Casimir bounds for a Heisenberg magnet on an infinite decorated chain of five sites per cell

Site i has spin sᵢ and spin vector Sᵢ (ħ = 1). H is the sum of h over all shifts of the site numbers by multiples of 5. Enclose the ground-state energy per cell, e₀, for
  (a) h = −S₁·S₄ − S₁·S₆ + 3S₂·S₃ + S₂·S₆ + S₃·S₅ + 3S₃·S₉ + 3S₄·S₅ − S₅·S₈, with spin 5/2 on sites 1, 2 and 5; 1/2 on sites 3 and 4
  (b) h = S₁·S₄ + S₁·S₆ + S₂·S₃ + S₂·S₆ + S₃·S₅ + S₃·S₉ + S₄·S₅ + S₅·S₈, with spin 1/2 on sites 1, 3 and 5; 1 on sites 2 and 4
  (c) h = 3S₁·S₄ + S₁·S₆ + 3S₂·S₃ − S₂·S₆ + 3S₃·S₅ − S₃·S₉ − S₄·S₅ + S₅·S₈, with all spins 1/2

Bounds are rounded outwards (lower ones down, upper ones up). Percentages come from the rounded numbers as printed.

(a) Giving each term its own lowest eigenvalue, e₀ ≥ −32. Larger blocks can do better, and the addition of angular momenta solves some of them. Translates of a term count as the same term.

If the spins of two groups of sites add up to p ≥ q, the scalar product of their spin vectors is at least −q(p + 1). Allowing stars (a site with some of its neighbours), write h as the sum of the left sides in
  −S₁·S₄ ≥ −5/4
  −S₁·S₆ ≥ −25/4
  −S₅·S₈ ≥ −5/4
  2S₄·S₅ ≥ −2·(1/2)·(7/2) = −7/2
  S₂·(S₃ + S₆) ≥ −(5/2)·4 = −10
  S₃·(S₂ + S₉) ≥ −(1/2)·4 = −2
  S₃·(S₂ + S₅ + S₉) ≥ −(1/2)·(13/2) = −13/4
  S₉·(S₃ + S₁₀) ≥ −2
The shared terms add up: 2 + 1 = 3 for S₄·S₅; 1 + 1 + 1 = 3 for S₂·S₃, S₃·S₉. So e₀ ≥ −59/2 = −29.5. Allowing bipartite blocks (two groups with every bond between them) gains nothing.

For an upper bound, take the state, repeated every five sites, with
  S₂ and S₃ coupled to spin 2 up, with scalar product −7/4 and ⟨S₂ᶻ⟩ = 7/3, ⟨S₃ᶻ⟩ = −1/3
  S₄ and S₅ coupled to spin 2 up, with scalar product −7/4 and ⟨S₄ᶻ⟩ = −1/3, ⟨S₅ᶻ⟩ = 7/3
  S₁ᶻ = −5/2
The moments follow from a rule: if spins p and q are coupled to total spin S with Sᶻ = S, the first has the mean z component [S(S+1) + p(p+1) − q(q+1)]/(2S + 2). A bond between separate factors of the state gives ⟨Sᵢᶻ⟩⟨Sⱼᶻ⟩. This gives ⟨h⟩ = −(−5/2)·(−1/3) − (−5/2)·(−5/2) + 3·(−7/4) + (7/3)·(−5/2) + (−1/3)·(7/3) + 3·(−1/3)·(−1/3) + 3·(−7/4) − (7/3)·(−1/3) = −277/12 ≤ −23.0833.

Hence −29.5 ≤ e₀ ≤ −23.0833, a gap of 28% of the trial energy's depth below the spectrum's mean (at 0).

(b) Term by term, e₀ ≥ −29/4.

Allowing stars, write h as the sum of the left sides in
  S₄·S₅ ≥ −(1/2)·2 = −1
  (1/2)S₆·(S₂ + S₉) ≥ −(1/2)·(1/2)·3 = −3/4
  (1/2)S₆·(S₁ + S₂ + S₉ + S₁₁) ≥ −(1/2)·(1/2)·4 = −1
  S₈·(S₅ + S₇ + S₁₀ + S₁₄) ≥ −2
Here 1/2 + 1/2 = 1 for S₂·S₆, S₁·S₄; (1/2)·2 = 1 for S₁·S₆. So e₀ ≥ −19/4 = −4.75. Allowing bipartite blocks gains nothing.

For an upper bound, take the state, repeated every ten sites, with
  S₃ + S₆ + S₁₀ (spin 3/2) and S₂ + S₉ (spin 2) coupled to spin 1/2 down, with scalar product −9/2 and ⟨S₂ᶻ⟩ = ⟨S₉ᶻ⟩ = −1/2, ⟨S₃ᶻ⟩ = ⟨S₆ᶻ⟩ = ⟨S₁₀ᶻ⟩ = 1/6
  S₇ + S₁₄ (spin 2) and S₈ + S₁₁ + S₁₅ (spin 3/2) coupled to spin 1/2 up, with scalar product −9/2 and ⟨S₇ᶻ⟩ = ⟨S₁₄ᶻ⟩ = 1/2, ⟨S₈ᶻ⟩ = ⟨S₁₁ᶻ⟩ = ⟨S₁₅ᶻ⟩ = −1/6
In a group of sites at its largest spin p, Sᵢ acts as sᵢ/p times the group's spin, and an inner bond gives sᵢsⱼ. Two cells give e₀ ≤ [−3/4 + (−1/6)·(1/6) − 3/4 − 3/4 + (1/6)·(−1/6) − 3/4 − 3/4 + (−1/6)·(−1/6) − 3/4 + (1/6)·(−1/6) − 3/4 − 3/4 + (−1/6)·(1/6) − 3/4 − 3/4 + (1/6)·(1/6)]/2 = −34/9 ≤ −3.7777.

Hence −4.75 ≤ e₀ ≤ −3.7777, a gap of 26% of the trial energy's depth below the spectrum's mean (at 0).

(c) Term by term, e₀ ≥ −9.

Allowing stars, write h as the sum of the left sides in
  −S₂·S₆ ≥ −1/4
  −S₃·S₉ ≥ −1/4
  −S₄·S₅ ≥ −1/4
  (5/2)S₁·S₄ ≥ −(5/2)·(1/2)·(3/2) = −15/8
  (1/2)S₆·(S₁ + S₉ + S₁₁) ≥ −(1/2)·(1/2)·(5/2) = −5/8
  2S₃·(S₂ + S₅) ≥ −2·(1/2)·2 = −2
  S₈·(S₅ + S₇ + S₁₀) ≥ −(1/2)·(5/2) = −5/4
Here 5/2 + 1/2 = 3 for S₁·S₄; (1/2)·2 = 1 for S₁·S₆; 2 + 1 = 3 for S₂·S₃, S₃·S₅. So e₀ ≥ −13/2 = −6.5. Allowing bipartite blocks gains nothing.

For an upper bound, take the state, repeated every five sites, with
  S₂ + S₅ (spin 1) and S₃ coupled to spin 1/2 up, with scalar product −1 and ⟨S₂ᶻ⟩ = ⟨S₅ᶻ⟩ = 1/3, ⟨S₃ᶻ⟩ = −1/6
  the singlet S₁·S₄ = −3/4
This gives ⟨h⟩ = 3·(−3/4) + 3·(−1/2) + 3·(−1/2) + (1/3)·(−1/6) = −191/36 ≤ −5.3055.

Hence −6.5 ≤ e₀ ≤ −5.3055, a gap of 23% of the trial energy's depth below the spectrum's mean (at 0).